A donor in a prolate valley and a magnetic field

The masses along x, y and z are 1, 1 and 20. In effective atomic units H = ½(p_x + A_x)² + ½(p_y + A_y)² + 0.025p_z² − 1/r, with A = 0.025(−y, x, 0) for a field B = 0.05. Enclose E, the lowest level with L_z = m = 0 and even parity under z → −z, in the 3D continuum.

Bounds are rounded outwards (lower ones down, upper ones up). Gaps and percentages come from the printed numbers.

Without the attraction the spectrum starts at E₀ = 0.025, the lowest Landau level.

Lowering every inverse mass to 0.05 and dropping the harmonic term leaves a Coulomb level with n = 1, so E ≥ −1/(2·0.05·1²) ≥ −10.000. The kinetic energy contains 0.025(p_x² + p_y² + p_z²) and 0.475(p_x² + p_y²). Each can take part of the charge, as a Coulomb problem in 3 and 2 dimensions with n ≥ 1 and 1/2. Shares in the ratio 0.05 : 0.2375 give E ≥ −1/0.575 ≥ −1.740. From above, the trial function e^(−λr) with nℓ = 1s has ⟨H⟩ = (41/120)λ² − λ + 0.000625/λ², and λ = 1.5 gives E ≤ −0.730.

To prove E ≥ ε, show that H − ε has no negative eigenvalue. For a share t of the kinetic energy, write H − ε = [t(p² + λ²)/2 − 1/r] + W. The bracket is diagonal in the Sturmians, which are Coulomb functions with the common exponent λ and ⟨1/r⟩ = 1. Its entries are tλn − 1, with n = radial nodes + ℓ + 1, so only the first few are negative. W is a sum of squares ‖Xψ‖². Projecting each Xψ on a few Sturmians can only lower it, and leaves a finite matrix (Bazley–Fox).

Take t = 0.05, λ = 11 and ε = −3.002, so that W = 0.475|p_x − ip_y − 0.025i(x − iy)|² + 0.000015625(x² + y²) + 0.00075 in this sector, where |X|² means X†X. Drop the last term, which is positive. Let c₁ to c₈ be ψ's coefficients on (nℓ) = 1s, 2s, 3s, 3d, 4s, 4d, 5s, 5d. The bracket is nonnegative on all others, and on these it gives
  −0.45c₁² + 0.1c₂² + 0.65c₃² + 0.65c₄² + 1.2c₅² + 1.2c₆² + 1.75c₇² + 1.75c₈².
Projected on n ≤ 3, the term in |p_x − ip_y − 0.025i(x − iy)|² adds
  3.133(c₁ + 0.4722c₂ − 0.5775c₃ + 0.8170c₄ − 0.3339c₅ + 0.3337c₆ + 1.541e-4 c₇ − 1.289e-4 c₈)²
  + 3.477(c₂ + 0.001604c₃ − 6.567e-4 c₄ − 0.7089c₅ + 0.7084c₆ + 3.270e-4 c₇ − 2.735e-4 c₈)².
The term in x² + y² adds
  2.348e-8(c₁ − 2.121c₂ + 1.732c₃ − 1.225c₄ − 0.5000c₅ + 0.5000c₆)²
  + 5.870e-8(c₂ − 2.449c₃ + 0.6928c₄ + 2.121c₅ − 1.273c₆ − 0.6325c₇ + 0.5292c₈)².
The sum has the diagonal 2.68, 4.28, 1.69, 2.74, 3.30, 3.29, 1.75, 1.75. Eliminating c₈ down to c₁ gives the pivots 1.75, 1.75, 3.29, 1.96, 2.47, 0.890, 0.997, 0.070. With no negative pivots, E ≥ −3.002.

Now every square is projected on n ≤ N + 1 and ℓ ≤ max ℓ + 1. The upper bound is Rayleigh–Ritz's on n ≤ N, with its own λ, and both are checked in interval arithmetic.
N | max ℓ | functions | λ | t | lower | upper | gap/binding | seconds, given λ
1 | 0 | 1 | 11 | 0.047 | −3.1 | −0.73 | 2.2 | 0.03
2 | 1 | 2 | 10 | 0.049 | −2.9 | −0.73 | 2.0 | 0.03
3 | 2 | 4 | 8 | 0.048 | −1.55 | −0.91 | 0.59 | 0.03
5 | 4 | 9 | 8 | 0.039 | −1.24 | −0.995 | 0.23 | 0.03
7 | 6 | 16 | 6 | 0.049 | −1.105 | −1.027 | 0.072 | 0.03
10 | 9 | 30 | 6 | 0.049 | −1.068 | −1.0419 | 0.024 | 0.03
14 | 13 | 56 | 8 | 0.033 | −1.0545 | −1.0492 | 0.0049 | 0.04
20 | 17 | 108 | 8 | 0.033 | −1.05161 | −1.05067 | 8.7e-4 | 0.06
28 | 21 | 198 | 10 | 0.021 | −1.05107 | −1.050867 | 1.9e-4 | 0.1
40 | 27 | 378 | 15 | 0.0095 | −1.050935 | −1.050896 | 3.6e-5 | 0.2
55 | 35 | 684 | 15 | 0.0095 | −1.050910 | −1.050899 | 1.0e-5 | 0.8
The binding energy obeys 1.075899 ≤ E₀ − E ≤ 1.075910, and relative gaps use its lower end. The earlier lower bounds fall short of the best upper one by 832% (heaviest mass), 64% (split charge) and 181% (the worked projection).

At N = 28 and ε = −1.05107, W = 0.4895|p_x − ip_y − 0.025i(x − iy)|² + 0.0000065625(x² + y²) + 0.0145p_z² + 0.025545. Without the term in |p_x − ip_y − 0.025i(x − iy)|², the bound is −18; without x² + y², the bound is −1.05107; without p_z², the bound is −1.21.

Keeping only the lowest angular momenta, at N = 28 and the same λ, with t searched afresh:
max ℓ | its weight in ψ at N = 55 (uncertified) | lower | upper
0 | 0.7346 | −2.4 | −0.73
2 | 0.1994 | −1.40 | −0.93
4 | 0.0485 | −1.132 | −1.006
6 | 0.0126 | −1.074 | −1.035
8 | 0.0035 | −1.0574 | −1.0453

The best Ritz function's moments (uncertified), with the first trial's in brackets, are ⟨1/r⟩ ≈ 2.10 (1.50), ⟨x² + y²⟩ ≈ 0.793 (0.889), ⟨z²⟩ ≈ 0.0409 (0.444), ⟨p_x² + p_y²⟩ ≈ 1.74 (1.50) and ⟨p_z²⟩ ≈ 7.29 (0.750).

Other levels, bounded the same way:
sector | level | lower | upper | level − E ≥ | ≤
m = 0, odd in z | 1 | −0.5121 | −0.5120 | 0.5387 | 0.5390
m = −1, even in z | 1 | −0.2050 | −0.2049 | 0.8458 | 0.8461
m = −1, odd in z | 1 | −0.1543 | −0.1542 | 0.8965 | 0.8968

Varying B:
B | E₀ | binding at least | at most
0.015 | 0.0075 | 1.0586 | 1.0587
0.035 | 0.0175 | 1.0685 | 1.0686
0.05 | 0.025 | 1.0758 | 1.0760
0.07 | 0.035 | 1.0856 | 1.0857